Slowest relaxation of a stirred mixture of 2 species

N particles react by
2A ⇌ A + B, k = 6 forward, 3 back
2A ⇌ 2B, k = 12 forward, 3 back
A + B ⇌ 2B, k = 2 forward, 1 back
at rates k·nn′/N, or k·n(n − 1)/N for like reactants. Bound the master equation's least nonzero decay rate Δ, over all compositions, as N → ∞.

All bounds are rounded outwards (lower ones down, upper ones up). The percentage width comes from the printed bounds.

Write dp/dt = −Hp/N. Detailed balance holds at A:B = 1:2, so H is similar to a sum of positive terms hᵢⱼ, one for each pair of particles. Two particles: H = [[36,−3,−6], [−12,5,−2], [−24,−2,8]] on AA,AB,BB. So a pair term has norm at most 41.121.

Upper bounds. The fractions obey a′ = −30a² + ab + 7b², b′ = 30a² − ab − 7b². Near an equilibrium, linear observables are eigenfunctions up to an error of order 1/√N, so each nonzero eigenvalue x of the linearized dynamics is at least Δ. Its matrix is minus the Jacobian. For example, by composition A:B,
1:2 has [[58,−29], [−58,29]]/3, x(x − 29) = 0, so Δ ≤ 29.

Lower bounds. H² sums products of pair terms that coincide (≥ 0), share one particle (T) or are disjoint (R ≥ 0). If T + tR ≥ κH for n particles and some fixed t, averaging over the n-subsets of N particles gives T + tR(n − 3)/(N − 3) ≥ κH(N − 2)/(n − 2). For large N the left side is at most H², so Δ ≥ κ/(n − 2). For n = 3, κ is the least generalized eigenvalue away from the zero mode. On the class of connected states on which H acts:
AAA,AAB,ABB,BBB: H = [[108,−6,−6,0], [−36,46,−8,−18], [−72,−16,18,−6], [0,−24,−4,24]], T = [[7884,−606,−450,144], [−3636,1286,−48,−438], [−5400,−96,566,−102], [1152,−584,−68,396]], 13κ³ − 1436κ² + 38959κ − 293976 = 0, κ = 13.20
So Δ ≥ 13.2.
For n = 4, t = 1, κ is the least generalized eigenvalue away from the zero mode. On the class of connected states on which H acts:
AAAA,AAAB,AABB,ABBB,BBBB: H = [[216,−9,−6,0,0], [−72,123,−14,−18,0], [−144,−42,64,−15,−36], [0,−72,−20,39,−12], [0,0,−24,−6,48]], T + R = [[39312,−2466,−1296,252,216], [−19728,13038,−1428,−1932,720], [−31104,−4284,4764,−378,−2304], [8064,−7728,−504,2358,−600], [3456,1440,−1536,−300,1968]], κ = 33.75
So Δ ≥ 16.8.

Lower bounds on Δ as n grows. Knabe's version uses only the n-particle gap ε and the pair term's norm, and the other columns are κ/(n − 2):
n | largest matrix | gap ε of H ≥ | Knabe (ε − 41.121)/(n − 2) | t = 0 | t = 1 | t = 100 | seconds
3 | 4 | 22.54 | none | 13.2 | 13.2 | 13.2 | 0.02
4 | 5 | 44.35 | 1.6145 | 13.5 | 16.8 | 28.75 | 0.02
5 | 6 | 73.42 | 10.7 | 13.8 | 20.3 | 28.89 | 0.02
7 | 8 | 151.8 | 22.1358 | 14.1 | 24.7 | 28.953 | 0.02
10 | 11 | 249.4 | 26.0 | 14.4 | 26.5 | 28.974 | 0.02
15 | 16 | 395.6 | 27.2 | 14.6 | 27.5 | 28.985 | 0.02
25 | 26 | 686.3 | 28.0 | 14.7 | 28.21 | 28.9919 | 0.02

So 28.9919 ≤ Δ ≤ 29, a width of 0.028% of the upper bound. A worst state (uncertified) at n = 25, t = 100 has mean composition 35:65%, against 33:67% for the best equilibrium above.